# Completing a square for each off-diagonal term: one C–O π bond and one lone pair of acrolein with the three bonds at C3 in one plane

Acrolein (C₃H₄O, SMILES C=CC=O, with its heavy atoms numbered from the left), with the three bonds at C3 in one plane. Bond lengths in Å: C3–O 1.20. We keep 4 electrons in 3 localized RHF/6-31G orbitals, and freeze the other 26. Filled in the mean field: 1 = π(C3–O), 2 = p(O). Empty: 3 = π*(C3–O).

H = Σ h_pq E_pq + ½ Σ (pq|rs) (E_pq E_rs − δ_qr E_ps), where E_pq = a†_p↑ a_q↑ + a†_p↓ a_q↓. It is defined by these rounded integrals, in units of 10 millihartree, with h_pq = h_qp and (pq|rs) = (qp|rs) = (rs|pq). Any others are zero.
h11 = −221, h22 = −238, h33 = −161, h13 = 41
(11|11) = 57, (11|22) = 57, (11|33) = 52, (22|22) = 75, (22|33) = 49, (33|33) = 55
(12|12) = 3, (13|13) = 16, (23|23) = 1
(11|13) = −10, (22|13) = −17
(12|23) = −2

Proved bounds are rounded outwards, the gaps between them come from the printed numbers, and a number after “at most” is rounded up. Means, estimates and other approximate numbers below are rounded one at a time, so a list of them can miss its exact total in the last digit, and one that shows as zero may just be small. The bounds and gains that are used to compare choices come from unrounded coefficients, so a proof with rounded ones can differ from them. Choices that are combined are tuned again together, so their gains do not simply add.

The aim is to bound the lowest energy E with two up and two down electrons from below, by using the Cauchy–Schwarz inequality to trade every term that moves electrons for terms that only count them.

## A trial state

H is small enough to diagonalize numerically, so we use the ground state and its energy to choose a short trial state, allowing up to nine configurations and 30 determinants in all. For an upper bound, mix these configurations, where |↑2↓⟩ means a†_1↑ a†_2↑ a†_2↓ a†_3↓ acting on the vacuum, and so on:
φ1 = |220⟩
φ2 = |022⟩
φ3 = |↑2↓⟩ − |↓2↑⟩
The determinant |220⟩ has the energy −2·221 − 2·238 + 57 + 75 + 4·57 − 2·3 = −564. By the Slater–Condon rules, the lower triangle of ⟨φi|H + 564|φj⟩ is
φ1: 0
φ2: 16, 90
φ3: −2, 18, 114
Take ψ = 50 φ1 − 9 φ2 + 2 φ3. Then ⟨ψ|H + 564|ψ⟩ = −7702 and ⟨ψ|ψ⟩ = 2589, so E ≤ −564 − 7702/2589 ≤ −566.97.

## The terms to pay for

Write a1 = a_1↑ and b1 = a_1↓, x1 = a1†a1 and y1 = b1†b1 for their occupations, x1′ = 1 − x1, and so on. Let D be the part of H that is diagonal in these occupations. The ground state can be taken even or odd under reversing all spins. Then a term and its mirror image have the same mean, so we add their coefficients, and we average over each determinant and its mirror image. Measured from −564, D has the values
|220⟩ 0, |2↑↓⟩ 28, |↑2↓⟩ 41, |↑↓2⟩ 80, |202⟩ 88, |022⟩ 90

The amplitude of a single hop can depend on the other occupations. Wherever the hop can act, we can rewrite it by using x + x′ = 1 and the fixed numbers of electrons: the x′ add up to 1 and the y′ add up to 1. We choose the form whose pieces will be cheapest, which usually means factors that are rarely 1 in ψ:
a3†a1: 82 − 20 y1 − 30 x2 − 34 y2 becomes 18 y1′ + 32 y2′ − 2 y3′

The rest of H is then Σ t (X + X†), with these terms.

| term | X | t | 2t ⟨X⟩ in ψ |
| --- | --- | --- | --- |
| 1 | a1†b2†b1a2 | 3 | 0.00 |
| 2 | a1†b3†b2a2 | −4 | 0.00 |
| 3 | a1†b3†b1a3 | 16 | 0.05 |
| 4 | a2†b2†b1a1 | 3 | 0.00 |
| 5 | a2†b3†b2a1 | −4 | 0.00 |
| 6 | a2†b3†b2a3 | 1 | 0.00 |
| 7 | a3†b3†b1a1 | 16 | −5.56 |
| 8 | a3†b3†b2a2 | 1 | 0.00 |
| 9 | y1′a3†a1 | 18 | −0.25 |
| 10 | y2′a3†a1 | 32 | 0.00 |
| 11 | y3′a3†a1 | −2 | −0.15 |

## Choosing how to factor each term

If X = ±A†B, and α and β are positive with αβ ≥ t², then
α A†A + β B†B + t (X + X†) = (αA ± tB)†(αA ± tB)/α + (β − t²/α) B†B ≥ 0.
So the term can be traded for −α A†A − β B†B, which is diagonal. In a state where these two have the means p and q, the best ratio is α/β = q/p, and the trade costs 2|t| √(pq). We want the factoring with the smallest pq, among those with at most two fermion operators in each factor. To estimate p and q, use ψ, adding 0.001 to the probability of every determinant, without normalizing again, so that none is free.

Term 7, a3†b3†b1a1:
(b3a3)†(b1a1): ⟨x3y3⟩ ≈ 0.0353 and ⟨x1y1⟩ ≈ 0.9696, which costs about 5.92
−(b1†a3)†(b3†a1): ⟨x3y1′⟩ ≈ 0.0333 and ⟨x1y3′⟩ ≈ 0.9676, which costs about 5.74
(a1†a3)†(b3†b1): ⟨x1′x3⟩ ≈ 0.03583 and ⟨y1y3′⟩ ≈ 0.97017, which costs about 5.97
(b1†b3)†(a3†a1): ⟨y1′y3⟩ ≈ 0.03583 and ⟨x1x3′⟩ ≈ 0.97017, which costs about 5.97
−(a1†b3)†(a3†b1): ⟨x1′y3⟩ ≈ 0.0333 and ⟨x3′y1⟩ ≈ 0.9676, which costs about 5.74
(a1†b1†)†(a3†b3†): ⟨x1′y1′⟩ ≈ 0.0323 and ⟨x3′y3′⟩ ≈ 0.9666, which costs about 5.65
Take (a1†b1†)†(a3†b3†).

Term 9, y1′a3†a1:
(b1†a3)†(b1†a1): ⟨x3y1′⟩ ≈ 0.0333 and ⟨x1y1′⟩ ≈ 0.0035, which costs about 0.39
−(a1†b1†)†(a3†b1†): ⟨x1′y1′⟩ ≈ 0.03229 and ⟨x3′y1′⟩ ≈ 0.00254, which costs about 0.33
(y1′)†(a3†a1): ⟨y1′⟩ ≈ 0.0358 and ⟨x1x3′⟩ ≈ 0.9702, which costs about 6.71
(a1†a3)†(y1′): ⟨x1′x3⟩ ≈ 0.0358 and ⟨y1′⟩ ≈ 0.0358, which costs about 1.29
Take −(a1†b1†)†(a3†b1†).

Term 10, y2′a3†a1:
(b2†a3)†(b2†a1): ⟨x3y2′⟩ ≈ 0.002 and ⟨x1y2′⟩ ≈ 0.002, which costs about 0.13
−(a1†b2†)†(a3†b2†): ⟨x1′y2′⟩ ≈ 0.001 and ⟨x3′y2′⟩ ≈ 0.001, which costs about 0.06
(y2′)†(a3†a1): ⟨y2′⟩ ≈ 0.003 and ⟨x1x3′⟩ ≈ 0.970, which costs about 3.45
(a1†a3)†(y2′): ⟨x1′x3⟩ ≈ 0.0358 and ⟨y2′⟩ ≈ 0.0030, which costs about 0.66
Take −(a1†b2†)†(a3†b2†).

Term 11, y3′a3†a1:
(b3†a3)†(b3†a1): ⟨x3y3′⟩ ≈ 0.0035 and ⟨x1y3′⟩ ≈ 0.9676, which costs about 0.23
−(a1†b3†)†(a3†b3†): ⟨x1′y3′⟩ ≈ 0.0025 and ⟨x3′y3′⟩ ≈ 0.9666, which costs about 0.20
(y3′)†(a3†a1): ⟨y3′⟩ ≈ 0.970 and ⟨x1x3′⟩ ≈ 0.970, which costs about 3.88
(a1†a3)†(y3′): ⟨x1′x3⟩ ≈ 0.036 and ⟨y3′⟩ ≈ 0.970, which costs about 0.75
Take −(a1†b3†)†(a3†b3†).

## Balancing the squares

Factor the other terms by the same rule. The bound will be the lowest value of what is left of D, so no determinant may be lowered too far. Each proof is tuned with a small margin for rounding and a slight preference for small α and β, which can lower its bound a little. With the ratios that suit ψ, |↑2↓⟩ would be left at about −27.8. Shifting the ratios numerically, to make the lowest value as high as possible, gives these.

| term | t | X | α A†A | β B†B | slack in ψ |
| --- | --- | --- | --- | --- | --- |
| 1 | 3 | (a2†b1†)†(a1†b2†) | 3 x2′y1′ | 3 x1′y2′ | 0.00 |
| 2 | −4 | (a2†b2†)†(a1†b3†) | 18.1 x2′y2′ | 0.89 x1′y3′ | 0.00 |
| 3 | 16 | (a3†b1†)†(a1†b3†) | 16 x3′y1′ | 16 x1′y3′ | 0.10 |
| 4 | 3 | (a1†b1†)†(a2†b2†) | 0.35 x1′y1′ | 26 x2′y2′ | 0.01 |
| 5 | −4 | (a1†b2†)†(a2†b3†) | 4 x1′y2′ | 4 x2′y3′ | 0.00 |
| 6 | 1 | (a3†b2†)†(a2†b3†) | x3′y2′ | x2′y3′ | 0.00 |
| 7 | 16 | (a1†b1†)†(a3†b3†) | 83.4 x1′y1′ | 3.07 x3′y3′ | 0.01 |
| 8 | 1 | (a2†b2†)†(a3†b3†) | 46 x2′y2′ | 0.03 x3′y3′ | 0.03 |
| 9 | 18 | −(a1†b1†)†(a3†b1†) | 9.24 x1′y1′ | 35.1 x3′y1′ | 0.09 |
| 10 | 32 | −(a1†b2†)†(a3†b2†) | 32 x1′y2′ | 32 x3′y2′ | 0.00 |
| 11 | −2 | −(a1†b3†)†(a3†b3†) | 20 x1′y3′ | 0.2 x3′y3′ | 0.07 |

What is left of D is
|220⟩ −3.3, |2↑↓⟩ 9, |↑2↓⟩ −2.995, |↑↓2⟩ 59, |202⟩ −2.1, |022⟩ −2.99
Its lowest value gives E ≥ −564 − 3.3 = −567.3. That is at most 0.33 below the upper bound. The slacks in the table account for 0.31, and determinants that are left above the lowest for 0.01. Rounding accounts for the remaining 0.01.

## Looking for better squares

No ratios can do much better with these squares, because they can't rule out a mixture of determinants with about these probabilities, each including its mirror image, in which the terms lower the energy by as much as the squares allow:
|220⟩ 0.947, |↑2↓⟩ 0.018, |202⟩ 0.00044, |022⟩ 0.035
These are rounded, and any under 0.000001 are left out, so they may not add up to exactly 1.

A new square can help only if it rules that mixture out.
- Another factoring can help only if its pq is smaller for the mixture.
- Putting 1 = a†a + aa† between A† and B, for any spin orbital, gives factors with one more fermion operator, which lower fewer determinants.
- A square of two products lets its term lower the energy, whatever its sign in ψ. If the term doesn't really lower the energy, add a third product that cancels the other two on ψ. Its cross terms change other terms' coefficients.

For each term, we scan all the other factorings, and all the ways to insert 1 just once in its present factoring, to find which cost least for the mixture. We also scan the terms' factors for a third product that cancels well. The candidates are the most promising few of each kind, judged by their costs and by the terms' signs in ψ.

With the best unrounded ratios, the squares so far give about −567.27. Here are the candidates that the scan picks, with costs from the unrounded probabilities, and each with the rise from that when all the ratios are balanced again (computed, not proved).
1. Factor some of term 1 as −(b1†a1)†(b2†a2). Its cost for the mixture goes from 0.00 to 0.00. Rise: 0.00.
2. Factor some of term 3 as −(b1†a1)†(b3†a3). Its cost for the mixture goes from 0.29 to 0.29. Rise: 0.00.
3. Square a3†b1† + a1†b3† − 0.44 a1†b1† for term 3. That term's full cost for the mixture is 0.29, and it contributes 0.05 in ψ. Rise: 0.26.
4. Square a1†b1† + a2†b2† + 0.18 a3†b3† for term 4. That term's full cost for the mixture is 0.02, and it contributes 0.00 in ψ. Rise: 0.03.
5. Square a1†b1† − a3†b1† + 0.14 a3†b3† for term 9. That term's full cost for the mixture is 0.64, and it contributes −0.25 in ψ. Rise: 0.00.
We add them in turn, largest rise first, and keep up to four that each gain more than 0.03 plus 6% of the gap to the upper bound, both alone and on top of those already kept. If together they close less than 15% of that gap, we keep none.
Take candidate 3, for a bound of about −567.01.

We scan again, and try five candidates, but none adds enough to keep. The best would raise the bound by about 0.03 (computed, not proved).

## The improved proof

With |A|² = A†A, subtract
16|a3†b1† + a1†b3† − 0.44 a1†b1†|², which takes 16 x3′y1′ + 16 x1′y3′ + 3.0976 x1′y1′ from D
That leaves t = 0 for term 3 and t = 3.92 for term 9.

| term | t | X | α A†A | β B†B | slack in ψ |
| --- | --- | --- | --- | --- | --- |
| 1 | 3 | (a2†b1†)†(a1†b2†) | 3 x2′y1′ | 3 x1′y2′ | 0.00 |
| 2 | −4 | (a2†b2†)†(a1†b3†) | 10.4 x2′y2′ | 1.54 x1′y3′ | 0.00 |
| 4 | 3 | (a1†b1†)†(a2†b2†) | 0.33 x1′y1′ | 28 x2′y2′ | 0.01 |
| 5 | −4 | (a1†b2†)†(a2†b3†) | 4 x1′y2′ | 4 x2′y3′ | 0.00 |
| 6 | 1 | (a3†b2†)†(a2†b3†) | x3′y2′ | x2′y3′ | 0.00 |
| 7 | 16 | (a1†b1†)†(a3†b3†) | 88.2 x1′y1′ | 2.91 x3′y3′ | 0.01 |
| 8 | 1 | (a2†b2†)†(a3†b3†) | 52 x2′y2′ | 0.02 x3′y3′ | 0.02 |
| 9 | 3.92 | −(a1†b1†)†(a3†b1†) | 1.09 x1′y1′ | 14.2 x3′y1′ | 0.00 |
| 10 | 32 | −(a1†b2†)†(a3†b2†) | 32 x1′y2′ | 32 x3′y2′ | 0.00 |
| 11 | −2 | −(a1†b3†)†(a3†b3†) | 40 x1′y3′ | 0.1 x3′y3′ | 0.00 |

What is left of D is
|220⟩ −3.03, |2↑↓⟩ 9, |↑2↓⟩ −2.87, |↑↓2⟩ 59, |202⟩ −2.4, |022⟩ −2.7176
Its lowest value gives E ≥ −564 − 3.03 = −567.03. That is at most 0.06 below the upper bound. The slacks in the table account for 0.04, the squares of three products for 0.00, and determinants that are left above the lowest for 0.01. Rounding accounts for the remaining 0.01.

## Result

So −567.03 ≤ E ≤ −566.97 is proved for this Hamiltonian. The window is 0.06 wide (about 0.60 millihartree), against the 2.97 by which the upper bound lies below the lowest determinant. Diagonalizing in floating point gives E ≈ −566.98, which isn't part of the proof.

# The same method for one C–O π bond and one lone pair of acrolein with the three bonds at C3 each 32° out of plane

Acrolein (C₃H₄O, SMILES C=CC=O, with its heavy atoms numbered from the left), with the three bonds at C3 each 32° out of plane. Bond lengths in Å: C3–O 1.20. We keep 4 electrons in 3 localized RHF/6-31G orbitals, and freeze the other 26. Filled in the mean field: 1 = π(C3–O), 2 = p(O). Empty: 3 = π*(C3–O).

H = Σ h_pq E_pq + ½ Σ (pq|rs) (E_pq E_rs − δ_qr E_ps), where E_pq = a†_p↑ a_q↑ + a†_p↓ a_q↓. It is defined by these rounded integrals, in units of 10 millihartree, with h_pq = h_qp and (pq|rs) = (qp|rs) = (rs|pq). Any others are zero.
h11 = −215, h22 = −240, h33 = −175, h13 = 40, h23 = −1
(11|11) = 53, (11|22) = 54, (11|33) = 54, (22|22) = 79, (22|33) = 52, (33|33) = 57
(12|12) = 2, (13|13) = 18, (23|23) = 2
(11|13) = −6, (22|13) = −18, (22|23) = 1, (33|13) = −1
(12|23) = −2

The aim is to bound the lowest energy E with two up and two down electrons from below, by using the Cauchy–Schwarz inequality to trade every term that moves electrons for terms that only count them.

## A trial state

H is small enough to diagonalize numerically, so we use the ground state and its energy to choose a short trial state, allowing up to nine configurations and 30 determinants in all. For an upper bound, mix these configurations, where |↑2↓⟩ means a†_1↑ a†_2↑ a†_2↓ a†_3↓ acting on the vacuum, and so on:
φ1 = |220⟩
φ2 = |022⟩
φ3 = |↑2↓⟩ − |↓2↑⟩
The determinant |220⟩ has the energy −2·215 − 2·240 + 53 + 79 + 4·54 − 2·2 = −566. By the Slater–Condon rules, the lower triangle of ⟨φi|H + 566|φj⟩ is
φ1: 0
φ2: 18, 76
φ3: 0, 10, 110
Take ψ = 50 φ1 − 11 φ2 + φ3. Then ⟨ψ|H + 566|ψ⟩ = −10714 and ⟨ψ|ψ⟩ = 2623, so E ≤ −566 − 10714/2623 ≤ −570.08.

## The terms to pay for

The ground state can be taken even or odd under reversing all spins. Then a term and its mirror image have the same mean, so we add their coefficients, and we average over each determinant and its mirror image. Measured from −566, D has the values
|220⟩ 0, |2↑↓⟩ 22, |↑2↓⟩ 37, |↑↓2⟩ 64, |202⟩ 76, |022⟩ 76

The amplitude of a single hop can depend on the other occupations. Wherever the hop can act, we can rewrite it by using x + x′ = 1 and the fixed numbers of electrons: the x′ add up to 1 and the y′ add up to 1. We choose the form whose pieces will be cheapest, which usually means factors that are rarely 1 in ψ:
a3†a1: 80 − 12 y1 − 32 x2 − 36 y2 − 2 y3 becomes 10 y1′ + 34 y2′
a3†a2: −2 + 2 y2 becomes −2 y2′

The rest of H is then Σ t (X + X†), with these terms.

| term | X | t | 2t ⟨X⟩ in ψ |
| --- | --- | --- | --- |
| 1 | a1†b2†b1a2 | 2 | 0.00 |
| 2 | a1†b3†b2a2 | −4 | 0.00 |
| 3 | a1†b3†b1a3 | 18 | 0.01 |
| 4 | a2†b2†b1a1 | 2 | 0.00 |
| 5 | a2†b3†b2a1 | −4 | 0.00 |
| 6 | a2†b3†b2a3 | 2 | 0.00 |
| 7 | a3†b3†b1a1 | 18 | −7.55 |
| 8 | a3†b3†b2a2 | 2 | 0.00 |
| 9 | y1′a3†a1 | 10 | −0.08 |
| 10 | y2′a3†a1 | 34 | 0.00 |
| 11 | y2′a3†a2 | −2 | 0.00 |

## Choosing how to factor each term

Term 2, a1†b3†b2a2:
(b3a1)†(b2a2): ⟨x1y3⟩ ≈ 0.0044 and ⟨x2y2⟩ ≈ 1.0040, which costs about 0.53
−(b2†a1)†(b3†a2): ⟨x1y2′⟩ ≈ 0.002 and ⟨x2y3′⟩ ≈ 0.955, which costs about 0.35
(a2†a1)†(b3†b2): ⟨x1x2′⟩ ≈ 0.003 and ⟨y2y3′⟩ ≈ 0.956, which costs about 0.43
(b2†b3)†(a1†a2): ⟨y2′y3⟩ ≈ 0.003 and ⟨x1′x2⟩ ≈ 0.050, which costs about 0.10
−(a2†b3)†(a1†b2): ⟨x2′y3⟩ ≈ 0.002 and ⟨x1′y2⟩ ≈ 0.049, which costs about 0.08
(a2†b2†)†(a1†b3†): ⟨x2′y2′⟩ ≈ 0.001 and ⟨x1′y3′⟩ ≈ 0.001, which costs about 0.01
Take (a2†b2†)†(a1†b3†).

Term 7, a3†b3†b1a1:
(b3a3)†(b1a1): ⟨x3y3⟩ ≈ 0.05013 and ⟨x1y1⟩ ≈ 0.95711, which costs about 7.89
−(b1†a3)†(b3†a1): ⟨x3y1′⟩ ≈ 0.0481 and ⟨x1y3′⟩ ≈ 0.9551, which costs about 7.72
(a1†a3)†(b3†b1): ⟨x1′x3⟩ ≈ 0.0495 and ⟨y1y3′⟩ ≈ 0.9565, which costs about 7.83
(b1†b3)†(a3†a1): ⟨y1′y3⟩ ≈ 0.0495 and ⟨x1x3′⟩ ≈ 0.9565, which costs about 7.83
−(a1†b3)†(a3†b1): ⟨x1′y3⟩ ≈ 0.0481 and ⟨x3′y1⟩ ≈ 0.9551, which costs about 7.72
(a1†b1†)†(a3†b3†): ⟨x1′y1′⟩ ≈ 0.0471 and ⟨x3′y3′⟩ ≈ 0.9541, which costs about 7.63
Take (a1†b1†)†(a3†b3†).

Term 9, y1′a3†a1:
(b1†a3)†(b1†a1): ⟨x3y1′⟩ ≈ 0.0481 and ⟨x1y1′⟩ ≈ 0.0024, which costs about 0.21
−(a1†b1†)†(a3†b1†): ⟨x1′y1′⟩ ≈ 0.0471 and ⟨x3′y1′⟩ ≈ 0.0014, which costs about 0.16
(y1′)†(a3†a1): ⟨y1′⟩ ≈ 0.0495 and ⟨x1x3′⟩ ≈ 0.9565, which costs about 4.35
(a1†a3)†(y1′): ⟨x1′x3⟩ ≈ 0.0495 and ⟨y1′⟩ ≈ 0.0495, which costs about 0.99
Take −(a1†b1†)†(a3†b1†).

Term 10, y2′a3†a1:
(b2†a3)†(b2†a1): ⟨x3y2′⟩ ≈ 0.002 and ⟨x1y2′⟩ ≈ 0.002, which costs about 0.14
−(a1†b2†)†(a3†b2†): ⟨x1′y2′⟩ ≈ 0.001 and ⟨x3′y2′⟩ ≈ 0.001, which costs about 0.07
(y2′)†(a3†a1): ⟨y2′⟩ ≈ 0.003 and ⟨x1x3′⟩ ≈ 0.956, which costs about 3.64
(a1†a3)†(y2′): ⟨x1′x3⟩ ≈ 0.050 and ⟨y2′⟩ ≈ 0.003, which costs about 0.83
Take −(a1†b2†)†(a3†b2†).

## Balancing the squares

Factor the other terms by the same rule. With the ratios that suit ψ, |↑2↓⟩ would be left at about −11.9. Shifting the ratios numerically, to make the lowest value as high as possible, gives these.

| term | t | X | α A†A | β B†B | slack in ψ |
| --- | --- | --- | --- | --- | --- |
| 1 | 2 | (a2†b1†)†(a1†b2†) | 2 x2′y1′ | 2 x1′y2′ | 0.00 |
| 2 | −4 | (a2†b2†)†(a1†b3†) | 6.3 x2′y2′ | 2.54 x1′y3′ | 0.00 |
| 3 | 18 | (a3†b1†)†(a1†b3†) | 18 x3′y1′ | 18 x1′y3′ | 0.03 |
| 4 | 2 | (a1†b1†)†(a2†b2†) | 0.31 x1′y1′ | 13 x2′y2′ | 0.01 |
| 5 | −4 | (a1†b2†)†(a2†b3†) | 4 x1′y2′ | 4 x2′y3′ | 0.00 |
| 6 | 2 | (a3†b2†)†(a2†b3†) | 2 x3′y2′ | 2 x2′y3′ | 0.00 |
| 7 | 18 | (a1†b1†)†(a3†b3†) | 77.4 x1′y1′ | 4.19 x3′y3′ | 0.02 |
| 8 | 2 | (a2†b2†)†(a3†b3†) | 59 x2′y2′ | 0.07 x3′y3′ | 0.07 |
| 9 | 10 | −(a1†b1†)†(a3†b1†) | 2.29 x1′y1′ | 43.7 x3′y1′ | 0.04 |
| 10 | 34 | −(a1†b2†)†(a3†b2†) | 34 x1′y2′ | 34 x3′y2′ | 0.00 |
| 11 | −2 | −(a2†b2†)†(a3†b2†) | 0.62 x2′y2′ | 6.5 x3′y2′ | 0.00 |

What is left of D is
|220⟩ −4.26, |2↑↓⟩ −2.25, |↑2↓⟩ −4.12, |↑↓2⟩ 43, |202⟩ −2.92, |022⟩ −4
Its lowest value gives E ≥ −566 − 4.26 = −570.26. That is at most 0.18 below the upper bound. The slacks in the table account for 0.17, and determinants that are left above the lowest for 0.01.

## Looking for better squares

No ratios can do much better with these squares, because they can't rule out a mixture of determinants with about these probabilities, each including its mirror image, in which the terms lower the energy by as much as the squares allow:
|220⟩ 0.943, |2↑↓⟩ 0.0000059, |↑2↓⟩ 0.0052, |202⟩ 0.0011, |022⟩ 0.051
These are rounded, and any under 0.000001 are left out, so they may not add up to exactly 1.

With the best unrounded ratios, the squares so far give about −570.24. Here are the candidates that the scan picks, with costs from the unrounded probabilities, and each with the rise from that when all the ratios are balanced again (computed, not proved).
1. Square a2†b2† − a1†b3† + 0.09 a1†b1† for term 2. That term's full cost for the mixture is 0.01, and it contributes 0.00 in ψ. Rise: 0.01.
2. Square a3†b1† + a1†b3† − 0.18 a1†b1† for term 3. That term's full cost for the mixture is 0.09, and it contributes 0.01 in ψ. Rise: 0.08.
3. Square a1†b1† + a2†b2† + 0.22 a3†b3† for term 4. That term's full cost for the mixture is 0.03, and it contributes 0.00 in ψ. Rise: 0.05.
4. Factor some of term 7 as −(b1†a3)†(b3†a1). Its cost for the mixture goes from 7.87 to 7.87. Rise: 0.00.
5. Factor some of term 9 as (b1†a3)†(b1†a1). Its cost for the mixture goes from 0.23 to 0.23. Rise: 0.00.
Take candidates 2 and 3, for a bound of about −570.12.

We scan again, and try three candidates, but none raises the bound by as much as 0.01 (computed, not proved).

## The improved proof

With |A|² = A†A, subtract
27.5|a3†b1† + a1†b3† − 0.18 a1†b1†|², which takes 27.5 x3′y1′ + 27.5 x1′y3′ + 0.891 x1′y1′ from D
2|a1†b1† + a2†b2† + 0.22 a3†b3†|², which takes 2 x1′y1′ + 2 x2′y2′ + 0.0968 x3′y3′ from D
That leaves t = −9.5 for term 3, t = 0 for term 4, t = 17.56 for term 7, t = 1.56 for term 8 and t = 0.1 for term 9.

| term | t | X | α A†A | β B†B | slack in ψ |
| --- | --- | --- | --- | --- | --- |
| 1 | 2 | (a2†b1†)†(a1†b2†) | 2 x2′y1′ | 2 x1′y2′ | 0.00 |
| 2 | −4 | (a2†b2†)†(a1†b3†) | 2.54 x2′y2′ | 6.32 x1′y3′ | 0.00 |
| 3 | −9.5 | (a3†b1†)†(a1†b3†) | 9.5 x3′y1′ | 9.5 x1′y3′ | 0.00 |
| 5 | −4 | (a1†b2†)†(a2†b3†) | 4 x1′y2′ | 4 x2′y3′ | 0.00 |
| 6 | 2 | (a3†b2†)†(a2†b3†) | 2 x3′y2′ | 2 x2′y3′ | 0.00 |
| 7 | 17.56 | (a1†b1†)†(a3†b3†) | 77 x1′y1′ | 4.01 x3′y3′ | 0.01 |
| 8 | 1.56 | (a2†b2†)†(a3†b3†) | 74 x2′y2′ | 0.04 x3′y3′ | 0.04 |
| 9 | 0.1 | −(a1†b1†)†(a3†b1†) | 0.01 x1′y1′ | 1.7 x3′y1′ | 0.00 |
| 10 | 34 | −(a1†b2†)†(a3†b2†) | 34 x1′y2′ | 34 x3′y2′ | 0.00 |
| 11 | −2 | −(a2†b2†)†(a3†b2†) | 0.99 x2′y2′ | 4.08 x3′y2′ | 0.00 |

What is left of D is
|220⟩ −4.1468, |2↑↓⟩ −1.04, |↑2↓⟩ −4.01, |↑↓2⟩ 43, |202⟩ −3.53, |022⟩ −3.901
Its lowest value gives E ≥ −566 − 4.1468 = −570.1468. That is at most 0.07 below the upper bound. The slacks in the table account for 0.05, the squares of three products for 0.00, and determinants that are left above the lowest for 0.01. Rounding accounts for the remaining 0.01.

## Result

So, rounding outwards, −570.15 ≤ E ≤ −570.08 is proved for this Hamiltonian. The window is 0.07 wide (about 0.70 millihartree), against the 4.08 by which the upper bound lies below the lowest determinant. Diagonalizing in floating point gives E ≈ −570.12, which isn't part of the proof.

# The same method for the π electrons of the molecule C=C1BC1 with its C1–C2 bond stretched to 2.35 Å

The molecule C₃H₅B (SMILES C=C1BC1, with its heavy atoms numbered from the left), with its C1–C2 bond stretched from 1.32 to 2.35 Å. Bond lengths in Å: C2–B 1.50. We keep 2 electrons in 3 localized RHF/cc-pVDZ orbitals, and freeze the other 26. Filled in the mean field: 1 = π(C2–B). Empty: 2 = p(C1), 3 = π*(C2–B).

H = Σ h_pq E_pq + ½ Σ (pq|rs) (E_pq E_rs − δ_qr E_ps), where E_pq = a†_p↑ a_q↑ + a†_p↓ a_q↓. It is defined by these rounded integrals, in units of 10 millihartree, with h_pq = h_qp and (pq|rs) = (qp|rs) = (rs|pq). Any others are zero.
h11 = −71, h22 = −34, h33 = −40, h12 = 5, h13 = −6
(11|11) = 42, (11|22) = 21, (11|33) = 37, (22|22) = 58, (22|33) = 17, (33|33) = 44
(12|12) = 2, (13|13) = 9
(11|12) = −5, (11|13) = 6, (11|23) = −2, (22|12) = 6, (22|13) = 4, (33|12) = −5, (33|13) = −3
(12|13) = −1, (12|23) = 1, (13|23) = −2

The aim is to bound the lowest energy E with one up and one down electron from below, by using the Cauchy–Schwarz inequality to trade every term that moves electrons for terms that only count them.

## A trial state

H is small enough to diagonalize numerically, so we use the ground state and its energy to choose a short trial state, allowing up to nine configurations and 30 determinants in all. For an upper bound, mix these configurations, where |↑0↓⟩ means a†_1↑ a†_3↓ acting on the vacuum, and so on:
φ1 = |200⟩
φ2 = |002⟩
φ3 = |↑0↓⟩ − |↓0↑⟩
φ4 = |020⟩
φ5 = |0↑↓⟩ − |0↓↑⟩
The determinant |200⟩ has the energy −2·71 + 42 = −100. By the Slater–Condon rules, the lower triangle of ⟨φi|H + 100|φj⟩ is
φ1: 0
φ2: 9, 64
φ3: 0, −18, 70
φ4: 2, 0, 2, 90
φ5: −2, 0, −4, 0, 86
Take ψ = 50 φ1 − 7 φ2 − 2 φ3 − φ4 + φ5. Then ⟨ψ|H + 100|ψ⟩ = −3588 and ⟨ψ|ψ⟩ = 2560, so E ≤ −100 − 3588/2560 ≤ −101.40.

## The terms to pay for

The ground state can be taken even or odd under reversing all spins. Then a term and its mirror image have the same mean, so we add their coefficients, and we average over each determinant and its mirror image. Measured from −100, D has the values
|200⟩ 0, |↑↓0⟩ 16, |↑0↓⟩ 26, |0↑↓⟩ 43, |002⟩ 64, |020⟩ 90

The amplitude of a single hop can depend on the other occupations. Wherever the hop can act, we can rewrite it by using x + x′ = 1 and the fixed numbers of electrons: the x add up to 1 and the y add up to 1. We choose the form whose pieces will be cheapest, which usually means factors that are rarely 1 in ψ:
a2†a1: 10 − 10 y1 + 12 y2 − 6 x3 − 10 y3 becomes 22 y2
a3†a1: −12 + 12 y1 + 6 x2 + 8 y2 − 6 y3 becomes −4 y2 − 18 y3
a3†a2: −2 x1 − 4 y1 becomes −4 y1

The rest of H is then Σ t (X + X†), with these terms.

| term | X | t | 2t ⟨X⟩ in ψ |
| --- | --- | --- | --- |
| 1 | a1†b2†b1a2 | 2 | 0.00 |
| 2 | a1†b3†b1a2 | −2 | 0.00 |
| 3 | a1†b3†b2a2 | 2 | 0.00 |
| 4 | a1†b3†b1a3 | 9 | 0.03 |
| 5 | a2†b2†b1a1 | 2 | −0.08 |
| 6 | a2†b3†b1a1 | −2 | −0.08 |
| 7 | a2†b3†b2a1 | 2 | 0.00 |
| 8 | a2†b3†b1a3 | −4 | 0.01 |
| 9 | a3†b3†b1a1 | 9 | −2.46 |
| 10 | a3†b3†b1a2 | −4 | 0.00 |
| 11 | y2a2†a1 | 22 | 0.00 |
| 12 | y2a3†a1 | −4 | 0.00 |
| 13 | y3a3†a1 | −18 | −0.20 |
| 14 | y1a3†a2 | −4 | 0.00 |

## Choosing how to factor each term

Term 4, a1†b3†b1a3:
(b3a1)†(b1a3): ⟨x1y3⟩ ≈ 0.003 and ⟨x3y1⟩ ≈ 0.003, which costs about 0.05
−(b1†a1)†(b3†a3): ⟨x1y1′⟩ ≈ 0.004 and ⟨x3y3′⟩ ≈ 0.004, which costs about 0.07
(a3†a1)†(b3†b1): ⟨x1x3′⟩ ≈ 0.981 and ⟨y1y3′⟩ ≈ 0.981, which costs about 17.66
(b1†b3)†(a1†a3): ⟨y1′y3⟩ ≈ 0.024 and ⟨x1′x3⟩ ≈ 0.024, which costs about 0.43
−(a3†b3)†(a1†b1): ⟨x3′y3⟩ ≈ 0.004 and ⟨x1′y1⟩ ≈ 0.004, which costs about 0.07
(a3†b1†)†(a1†b3†): ⟨x3′y1′⟩ ≈ 0.006 and ⟨x1′y3′⟩ ≈ 0.006, which costs about 0.11
Take (b3a1)†(b1a3).

Term 6, a2†b3†b1a1:
(b3a2)†(b1a1): ⟨x2y3⟩ ≈ 0.0014 and ⟨x1y1⟩ ≈ 0.9776, which costs about 0.15
−(b1†a2)†(b3†a1): ⟨x2y1′⟩ ≈ 0.0028 and ⟨x1y3′⟩ ≈ 0.9786, which costs about 0.21
(a1†a2)†(b3†b1): ⟨x1′x2⟩ ≈ 0.0038 and ⟨y1y3′⟩ ≈ 0.9811, which costs about 0.24
(b1†b3)†(a2†a1): ⟨y1′y3⟩ ≈ 0.024 and ⟨x1x2′⟩ ≈ 0.981, which costs about 0.61
−(a1†b3)†(a2†b1): ⟨x1′y3⟩ ≈ 0.0215 and ⟨x2′y1⟩ ≈ 0.9801, which costs about 0.58
(a1†b1†)†(a2†b3†): ⟨x1′y1′⟩ ≈ 0.0243 and ⟨x2′y3′⟩ ≈ 0.9825, which costs about 0.62
Take (b3a2)†(b1a1).

Term 9, a3†b3†b1a1:
(b3a3)†(b1a1): ⟨x3y3⟩ ≈ 0.02014 and ⟨x1y1⟩ ≈ 0.97756, which costs about 2.53
−(b1†a3)†(b3†a1): ⟨x3y1′⟩ ≈ 0.0215 and ⟨x1y3′⟩ ≈ 0.9786, which costs about 2.61
(a1†a3)†(b3†b1): ⟨x1′x3⟩ ≈ 0.0241 and ⟨y1y3′⟩ ≈ 0.9811, which costs about 2.77
(b1†b3)†(a3†a1): ⟨y1′y3⟩ ≈ 0.0241 and ⟨x1x3′⟩ ≈ 0.9811, which costs about 2.77
−(a1†b3)†(a3†b1): ⟨x1′y3⟩ ≈ 0.0215 and ⟨x3′y1⟩ ≈ 0.9786, which costs about 2.61
(a1†b1†)†(a3†b3†): ⟨x1′y1′⟩ ≈ 0.0243 and ⟨x3′y3′⟩ ≈ 0.9810, which costs about 2.78
Take (b3a3)†(b1a1).

Term 13, y3a3†a1:
(b3a3)†(b3a1): ⟨x3y3⟩ ≈ 0.0201 and ⟨x1y3⟩ ≈ 0.0026, which costs about 0.26
−(a1†b3)†(a3†b3): ⟨x1′y3⟩ ≈ 0.0215 and ⟨x3′y3⟩ ≈ 0.0040, which costs about 0.33
(y3)†(a3†a1): ⟨y3⟩ ≈ 0.02409 and ⟨x1x3′⟩ ≈ 0.98113, which costs about 5.53
(a1†a3)†(y3): ⟨x1′x3⟩ ≈ 0.0241 and ⟨y3⟩ ≈ 0.0241, which costs about 0.87
Take (b3a3)†(b3a1).

## Balancing the squares

Factor the other terms by the same rule. With the ratios that suit ψ, |↑↓0⟩ would be left at about −16.3. Shifting the ratios numerically, to make the lowest value as high as possible, gives these.

| term | t | X | α A†A | β B†B | slack in ψ |
| --- | --- | --- | --- | --- | --- |
| 1 | 2 | (b2a1)†(b1a2) | 2 x1y2 | 2 x2y1 | 0.00 |
| 2 | −2 | (b3a1)†(b1a2) | 1.54 x1y3 | 2.6 x2y1 | 0.00 |
| 3 | 2 | (b3a1)†(b2a2) | 0.86 x1y3 | 4.7 x2y2 | 0.01 |
| 4 | 9 | (b3a1)†(b1a3) | 9 x1y3 | 9 x3y1 | 0.06 |
| 5 | 2 | (b2a2)†(b1a1) | 46 x2y2 | 0.09 x1y1 | 0.03 |
| 6 | −2 | (b3a2)†(b1a1) | 62 x2y3 | 0.07 x1y1 | 0.01 |
| 7 | 2 | (b3a2)†(b2a1) | 4.8 x2y3 | 0.84 x1y2 | 0.00 |
| 8 | −4 | (b3a2)†(b1a3) | 12.4 x2y3 | 1.3 x3y1 | 0.01 |
| 9 | 9 | (b3a3)†(b1a1) | 53 x3y3 | 1.53 x1y1 | 0.05 |
| 10 | −4 | (b3a3)†(b1a2) | 1.83 x3y3 | 8.79 x2y1 | 0.04 |
| 11 | 22 | (b2a2)†(b2a1) | 39.8 x2y2 | 12.17 x1y2 | 0.02 |
| 12 | −4 | (b2a3)†(b2a1) | 9.6 x3y2 | 1.67 x1y2 | 0.00 |
| 13 | −18 | (b3a3)†(b3a1) | 10.66 x3y3 | 30.4 x1y3 | 0.05 |
| 14 | −4 | (b1a3)†(b1a2) | 3.08 x3y1 | 5.2 x2y1 | 0.00 |

What is left of D is
|200⟩ −1.69, |↑↓0⟩ −1.635, |↑0↓⟩ −1.59, |0↑↓⟩ −1.4, |002⟩ −1.49, |020⟩ −0.5
Its lowest value gives E ≥ −100 − 1.69 = −101.69. That is at most 0.29 below the upper bound. The slacks in the table account for 0.28, and determinants that are left above the lowest for 0.00. Rounding accounts for the remaining 0.01.

## Looking for better squares

No ratios can do much better with these squares, because they can't rule out a mixture of determinants with about these probabilities, each including its mirror image, in which the terms lower the energy by as much as the squares allow:
|200⟩ 0.940, |↑↓0⟩ 0.011, |↑0↓⟩ 0.019, |0↑↓⟩ 0.0019, |002⟩ 0.027, |020⟩ 0.0017
These are rounded, and any under 0.000001 are left out, so they may not add up to exactly 1.

With the best unrounded ratios, the squares so far give about −101.67. Here are the candidates that the scan picks, with costs from the unrounded probabilities, and each with the rise from that when all the ratios are balanced again (computed, not proved).
1. Factor some of term 1 as (b1†b2)†(a1†a2). Its cost for the mixture goes from 0.02 to 0.03. Rise: 0.00.
2. Factor some of term 2 as −(b1†a1)†(b3†a2). Its cost for the mixture goes from 0.03 to 0.04. Rise: 0.00.
3. Square b3a1 + b1a3 − 0.57 b3a3 for term 4. That term's full cost for the mixture is 0.17, and it contributes 0.03 in ψ. Rise: 0.16.
4. Square b2a2 + b2a1 − 0.5 b1a3 for term 11. That term's full cost for the mixture is 0.13, and it contributes 0.00 in ψ. Rise: 0.00.
5. Square b3a3 − b3a1 − 2.5 b1a3 for term 13. That term's full cost for the mixture is 0.57, and it contributes −0.20 in ψ. Rise: 0.16.
Take candidate 3, for a bound of about −101.51.

We scan again, and try five candidates, but none raises the bound by as much as 0.01 (computed, not proved).

## The improved proof

With |A|² = A†A, subtract
13.7|b3a1 + b1a3 − 0.57 b3a3|², which takes 13.7 x1y3 + 13.7 x3y1 + 4.45113 x3y3 from D
That leaves t = −4.7 for term 4 and t = −2.382 for term 13.

| term | t | X | α A†A | β B†B | slack in ψ |
| --- | --- | --- | --- | --- | --- |
| 1 | 2 | (b2a1)†(b1a2) | 2 x1y2 | 2 x2y1 | 0.00 |
| 2 | −2 | (b3a1)†(b1a2) | 2.42 x1y3 | 1.66 x2y1 | 0.00 |
| 3 | 2 | (b3a1)†(b2a2) | 1.48 x1y3 | 2.71 x2y2 | 0.01 |
| 4 | −4.7 | (b3a1)†(b1a3) | 4.7 x1y3 | 4.7 x3y1 | 0.00 |
| 5 | 2 | (b2a2)†(b1a1) | 52 x2y2 | 0.08 x1y1 | 0.02 |
| 6 | −2 | (b3a2)†(b1a1) | 68 x2y3 | 0.06 x1y1 | 0.01 |
| 7 | 2 | (b3a2)†(b2a1) | 4.31 x2y3 | 0.93 x1y2 | 0.00 |
| 8 | −4 | (b3a2)†(b1a3) | 7.11 x2y3 | 2.26 x3y1 | 0.01 |
| 9 | 9 | (b3a3)†(b1a1) | 58.4 x3y3 | 1.39 x1y1 | 0.01 |
| 10 | −4 | (b3a3)†(b1a2) | 1.63 x3y3 | 9.82 x2y1 | 0.03 |
| 11 | 22 | (b2a2)†(b2a1) | 36.1 x2y2 | 13.41 x1y2 | 0.01 |
| 12 | −4 | (b2a3)†(b2a1) | 8.62 x3y2 | 1.86 x1y2 | 0.00 |
| 13 | −2.382 | (b3a3)†(b3a1) | 0.81 x3y3 | 7.08 x1y3 | 0.00 |
| 14 | −4 | (b1a3)†(b1a2) | 4.84 x3y1 | 3.31 x2y1 | 0.01 |

What is left of D is
|200⟩ −1.53, |↑↓0⟩ −1.495, |↑0↓⟩ −1.44, |0↑↓⟩ −1.02, |002⟩ −1.29113, |020⟩ −0.81
Its lowest value gives E ≥ −100 − 1.53 = −101.53. That is at most 0.13 below the upper bound. The slacks in the table account for 0.11, the squares of three products for 0.00, and determinants that are left above the lowest for 0.01. Rounding accounts for the remaining 0.01.

## Result

So −101.53 ≤ E ≤ −101.40 is proved for this Hamiltonian. The window is 0.13 wide (about 1.3 millihartree), against the 1.4 by which the upper bound lies below the lowest determinant. Diagonalizing in floating point gives E ≈ −101.41, which isn't part of the proof.